Temple and Schur bounds for Fe₄ as a sulfide-bridged cubane

Sites 1, 2 are Fe²⁺ (s = 2); sites 3, 4 are Fe³⁺ (s = 5/2). H = Σ J Sᵢ·Sⱼ over 6 bonds (model values, cm⁻¹):
J = 300 on 3–4
J = 180 on 1–3
J = 170 on 2–3, 2–4
J = 150 on 1–4
J = 50 on 1–2
Bound E(S), the lowest energy of total spin S, and find the ground state's spin.

Bounds are rounded outwards (lower ones down, upper ones up), and the squared elements w and the terms of Schur's sum are rounded up. Errors and differences come from the printed numbers.

With S(…) summing spins, H is H₀ = 50 S₁·S₂ + 300 S₃·S₄ + 170 S(1,2)·S(3,4) plus V = 10 S₁·S₃ − 20 S₁·S₄. If S(1,2) and S(3,4) have spins a and b, H₀ has Kambe's levels ε = −60 a(a+1) + 65 b(b+1) + 85 S(S+1) − 2925. Piece by piece,
  10 S₁·S₃ ≥ −10×2×(5/2 + 1) = −70
  −20 S₁·S₄ ≥ −20×2×(5/2) = −100
So V ≥ −70 − 100 = −170.

By Weyl, a sector's nth level is at least its nth ε − 170; ρ is this bound for n = 2. Its first Kambe state has ⟨H⟩ = η ≥ E, where each bond of V adds J × projection factors × the dot product of the groups it joins. V's squared elements w to other states follow from 6j symbols, and only nonzero ones are listed. Temple gives E ≥ η − Σw/(ρ − η) if η < ρ. The Schur complement gives E ≥ L if L < ρ and Σ w/(ε − 170 − L) ≤ η − L.

S = 2, 18 multiplets: (a, b) = (4, 2) at ε = −3225, (3, 1) at −3005, (4, 3) at −2835, (2, 0) at −2775, …
  η = −3225 + 10×(1/2)×(1/2)×(−10) − 20×(1/2)×(1/2)×(−10) = −3200, and ρ = −3175.
  To (3, 1) at −3005: w = (10 + 20)²×144/35 < 3703
  To (4, 3) at −2835: w = (10 + 20)²×135/56 < 2170
  To (3, 2) at −2745: w = (10 − 20)²×9/28 < 32.15
  To (3, 3) at −2355: w = (10 + 20)²×81/1960 < 37.2
  Temple: E ≥ −3200 − 5942.35/25 ≥ −3437.7, worse than Weyl's −3395.
  Schur: L = −3255.1 works, as 3703/80.1 + 2170/250.1 + 32.15/340.1 + 37.2/730.1 ≤ 46.23 + 8.68 + 0.1 + 0.06 = 55.07 ≤ 55.1.

S = 1, 13 multiplets: (a, b) = (4, 3) at ε = −3175, (3, 2) at −3085, (2, 1) at −2985, (1, 0) at −2875, …
  η = −3175 + 10×(1/2)×(1/2)×(−15) − 20×(1/2)×(1/2)×(−15) = −3137.5, and ρ = −3255.
  To (3, 2) at −3085: w = (10 + 20)²×729/196 < 3348
  To (3, 3) at −2695: w = (10 − 20)²×27/112 < 24.11
  To (4, 4) at −2655: w = (10 + 20)²×25/36 = 625
  To (3, 4) at −2175: w = (10 + 20)²×5/1764 < 2.552
  Temple fails, as η ≥ ρ.
  Schur: L = −3279 works, as 3348/24 + 24.11/414 + 625/454 + 2.552/934 ≤ 139.5 + 0.06 + 1.38 + 0.01 = 140.95 ≤ 141.5.

S = 3, 20 multiplets: (a, b) = (4, 1) at ε = −2975, (4, 2) at −2715, (3, 0) at −2625, (3, 1) at −2495, …
  η = −2975 + 10×(1/2)×(1/2)×(−5) − 20×(1/2)×(1/2)×(−5) = −2962.5, and ρ = −2885.
  To (4, 2) at −2715: w = (10 + 20)²×6 = 5400
  To (3, 0) at −2625: w = (10 + 20)²×15/4 = 3375
  To (3, 1) at −2495: w = (10 − 20)²×27/112 < 24.11
  To (3, 2) at −2235: w = (10 + 20)²×2/7 < 257.2
  Temple: E ≥ −2962.5 − 9056.31/77.5 ≥ −3079.4.
  Schur: L = −3018.6 works, as 5400/133.6 + 3375/223.6 + 24.11/353.6 + 257.2/613.6 ≤ 40.42 + 15.1 + 0.07 + 0.42 = 56.01 ≤ 56.1.

Diagonalization certifies −3224.0874 ≤ E(2) ≤ −3224.0873. Errors from that upper end, relative to η − E ≈ −3200 + 3224.0873 = 24.0873, with Schur and Ritz keeping the lowest Kambe states exactly:
  Weyl: ≥ −3395 (710%)
  Temple: ≥ −3437.7 (887%)
  1 state: ≥ −3255.1 (129%), ≤ −3200 (100%)
  2 states: ≥ −3228.8 (20%), ≤ −3216.7 (31%)
  3 states: ≥ −3225.6 (6.3%), ≤ −3221.5 (11%)
  5 states: ≥ −3224.171 (0.35%), ≤ −3223.88 (0.86%)
  9 states: ≥ −3224.0940 (0.028%), ≤ −3224.063 (0.10%)
With the true second level, about −3016.5, in place of ρ, Temple's formula would give −3200 − 5942.35/183.5 ≈ −3232.4, an error of 35%.

For other spins Weyl gives E(0) ≥ −3095 from (0, 0), E(4) ≥ −2595 from (4, 0), E(5) ≥ −1615 from (4, 1), and no less for the rest. That leaves S = 1 and 2 open. With every sector diagonalized, E(2) ≤ −3224.0873 and any other spin has E ≥ −3183.7, so 2 is lowest, by at least 40.3873 cm⁻¹.